Extended Bose–Hubbard model on the zigzag chain at fixed chemical potential: moment bootstrap

Each site of the infinite zigzag chain (short bonds join i to i + 1, and long bonds i to i + 2) holds any number of bosons, n = b†b. A site has 2 short bonds and 2 long bonds.
H = −Σ_short (b_i†b_j + h.c.) − ¼ Σ_long (b_i†b_j + h.c.) + (1/3) Σ_short n_i n_j + (1/12) Σ_long n_i n_j + Σ n_i(n_i − 1) − ½ Σ n_i.
Bound e, the lowest energy per site over all particle numbers.

Bounds and proved ranges are rounded outwards (lower ends down, upper ends up). Gaps come from the rounded bounds.

For a first lower bound, dropping (b_i − b_j)†(b_i − b_j) ≥ 0 and n_i n_j ≥ 0 from every bond leaves n(n − 1) − 3n on each site. For n = 0, 1, 2, … this convex function starts 0, −3, −4, −3, 0, so e ≥ −4.

Trial states give the upper bounds −1.8602 from a mean-field product with ⟨n⟩ = 1.21 and |⟨b⟩| = 1.06; −1.9419 from a product of clusters of 4 sites; −1.9844, −2.0052, −2.0060 and −2.0069 from matrix-product states of bond dimension 2, 4, 8 and 12.

The bootstrap works with the moments of a large periodic lattice's ground state, which stays a ground state when averaged over the space group, complex conjugation and the global phase. Let 1 be a neighbour of site 0 across a short bond and 2 be a neighbour across a long bond, and average over the choices. Then
e = −½⟨n⟩ + ⟨b†²b²⟩ − 2⟨b₀†b₁⟩ − ½⟨b₀†b₂⟩ + (1/3)⟨n₀n₁⟩ + (1/12)⟨n₀n₂⟩.
Minimizing this under constraints that the ground state obeys gives a lower bound. For any operators O, the matrix ⟨O†O′⟩ is positive (positivity), and ⟨[H, O]⟩ = 0 (stationarity). As no O can lower the energy, the matrix G(O, O′) = ½⟨O†[H, O′] + O′†[H, O]⟩ is positive too (stability). For example,
G(b, b) = ½⟨n⟩ − 2⟨b†²b²⟩ + 2⟨b₀†b₁⟩ + ½⟨b₀†b₂⟩ − (2/3)⟨n₀n₁⟩ − (1/6)⟨n₀n₂⟩
G(b†, b†) = −1/2 + (13/3)⟨n⟩ + 2⟨b†²b²⟩ − 2⟨b₀†b₁⟩ − ½⟨b₀†b₂⟩ + (2/3)⟨n₀n₁⟩ + (1/6)⟨n₀n₂⟩
G(n, n) = 2⟨b₀†b₁⟩ + ½⟨b₀†b₂⟩
G(b², b²) = −⟨b†²b²⟩ − 4⟨b†³b³⟩ + 4⟨b₀†²b₀b₁⟩ + ⟨b₀†²b₀b₂⟩ − (4/3)⟨b₀†²b₁†b₀²b₁⟩ − (1/3)⟨b₀†²b₂†b₀²b₂⟩
G(b†b², b†b²) = −(3/2)⟨b†²b²⟩ − (11/2)⟨b†³b³⟩ − 2⟨b†⁴b⁴⟩ + 4⟨b₀†²b₀b₁⟩ + ⟨b₀†²b₀b₂⟩ − (2/3)⟨b₀†²b₁†b₀²b₁⟩ − (1/6)⟨b₀†²b₂†b₀²b₂⟩ + 2⟨b₀†³b₀²b₁⟩ + ½⟨b₀†³b₀²b₂⟩ − (2/3)⟨b₀†³b₁†b₀³b₁⟩ − (1/6)⟨b₀†³b₂†b₀³b₂⟩
G(b†², b†²) = 2 + (94/3)⟨n⟩ + 25⟨b†²b²⟩ + 4⟨b†³b³⟩ − 8⟨b₀†b₁⟩ − 2⟨b₀†b₂⟩ + (16/3)⟨n₀n₁⟩ + (4/3)⟨n₀n₂⟩ − 4⟨b₀†²b₀b₁⟩ − ⟨b₀†²b₀b₂⟩ + (4/3)⟨b₀†²b₁†b₀²b₁⟩ + (1/3)⟨b₀†²b₂†b₀²b₂⟩
G(b, b†b²) = −(3/2)⟨b†²b²⟩ − 2⟨b†³b³⟩ + 2⟨b₀†²b₀b₁⟩ + ½⟨b₀†²b₀b₂⟩ − (2/3)⟨b₀†²b₁†b₀²b₁⟩ − (1/6)⟨b₀†²b₂†b₀²b₂⟩

The first rung is positivity for the operators 1, b₀², b₀³, and b, b† and n on site 0 and its 4 neighbours. Later rungs add stationarity and stability, which grow with the moments in use, and these groups of operators with their adjoints (not counting any that the first rung has):
hops (8 operators): b_i†b_j, n_j on bonds at site 0
far (48 operators): b within seven steps
two-step (20 operators): b_i†b_k for two-step paths that contain site 0, other than the hops
cubics (42 operators): b_i, n_i b_i, n_i b_j, b_i†b_j² on the hops' bonds
pairs (17 operators): b_i², b_i b_j there
quartics (25 operators): b_i†²b_i², b_i†²b_i b_j, n_i n_j there
integers: ⟨O†(n₀ − m)(n₀ − m − 1)O′⟩ is positive, for m = 0…3 and O of degree 2 or less
Each dual certificate is checked in interval arithmetic. Its residual is controlled by a priori bounds ⟨b†ᵏbᵏ⟩ ≤ 2.5, 3.8, 6.1, 12, … for k = 1, 2, …, which follow from G(bᵏ, bᵏ) ≥ 0.

Each row keeps the earlier constraints. Where there was a choice, the first column shows the gap that each candidate would leave, and the best was taken. Gaps to −2.0069 are relative to the size of the best trial state's hopping energy, which is 2.94.
gap if added | added | moments | largest matrix | e ≥ | gap | seconds (other candidates excluded)
– | first rung | 11 | 6 | −2.8236 | 28% | 0.03
– | stationarity and stability | 29 | 6 | −2.8236 | 28% | 0.03
hops 4.8%, far 28%, two-step 5.7%, cubics 7.0%, pairs 28%, quartics 23%, integers 22% | hops | 116 | 14 | −2.1476 | 4.8% | 0.08
far 4.8%, two-step 3.3%, cubics 3.1%, pairs 3.7%, quartics 2.9%, integers 4.8% | quartics | 272 | 39 | −2.0929 | 2.9% | 0.2
far 2.9%, two-step 1.8%, cubics 2.7%, pairs 2.9%, integers 2.9% | two-step | 399 | 59 | −2.0589 | 1.8% | 0.5
far 1.6%, cubics 1.6%, pairs 1.7%, integers 1.8% | cubics | 775 | 59 | −2.0531 | 1.6% | 2
far 0.93%, pairs 1.6%, integers 1.6% | far | 2027 | 59 | −2.0343 | 0.93% | 14
pairs 0.93%, integers 0.92% | integers | 2043 | 59 | −2.0340 | 0.92% | 16
– | pairs | 2044 | 59 | −2.0336 | 0.91% | 16
The last rung has 166 stationarity equations. Its gap is 2.1% without stability, 1.6% without cubics, 1.6% without far, 1.5% without two-step, 1.4% without quartics, 1.1% without hops, 0.95% without stationarity, 0.93% without integers and 0.92% without pairs.

Some optimal moments of the first and last rungs follow. They are uncertified, and quantities at an optimum use their unrounded values. Extremizing a moment on the last rung, with the energy held below the best trial state's, proves a range for it. A dash marks a first-rung moment that isn't in e, or a range that wasn't calculated.
moment | first rung | last rung | proved range
⟨n⟩ | 1.41 | 1.25 | 1.17 to 1.32
⟨b†²b²⟩ | 0.58 | 0.97 | 0.83 to 1.12
⟨b₀†b₁⟩ | 1.41 | 1.19 | 1.11 to 1.26
⟨b₀†b₂⟩ | 1.412 | 1.142 | –
⟨n₀n₁⟩ | 1.993 | 1.360 | –
⟨b†³b³⟩ | – | 0.450 | –
At the last optimum, G(b, b†b²)² ≤ G(b, b) G(b†b², b†b²) reads 0.338² ≤ 0.489 × 1.87. The density is strictly between 1 and 2, which excludes a Mott insulator of integer filling. Maximizing e under the same constraints, with no trial state, gives e ≤ −0.7706. In all, −2.0336 ≤ e ≤ −2.0069. Fitted to the last rung's moments, the operator A ≈ b₀ + 0.26n₀b₀ − 0.79 Σ_short b_j + 0.35 Σ_long b_j + 0.019n₀ Σ_short b_j − 0.044n₀ Σ_long b_j − 0.19 Σ_short n_j b_j + 0.027 Σ_long n_j b_j has ⟨A†A⟩ = 0.00058 before rounding, against 1.2 for its first term alone, so its square is a nearly tight constraint.

With stationarity, stability, hops, quartics and two-step added, at other chemical potentials:
coefficient of Σ n | e ≥ | trial state's e | ⟨n⟩
1/2 | −0.993 | −0.949 | 0.70 to 0.99
0 | −1.479 | −1.431 | 0.88 to 1.17
−1 | −2.731 | −2.674 | 1.25 to 1.54
−3/2 | −3.495 | −3.434 | 1.44 to 1.72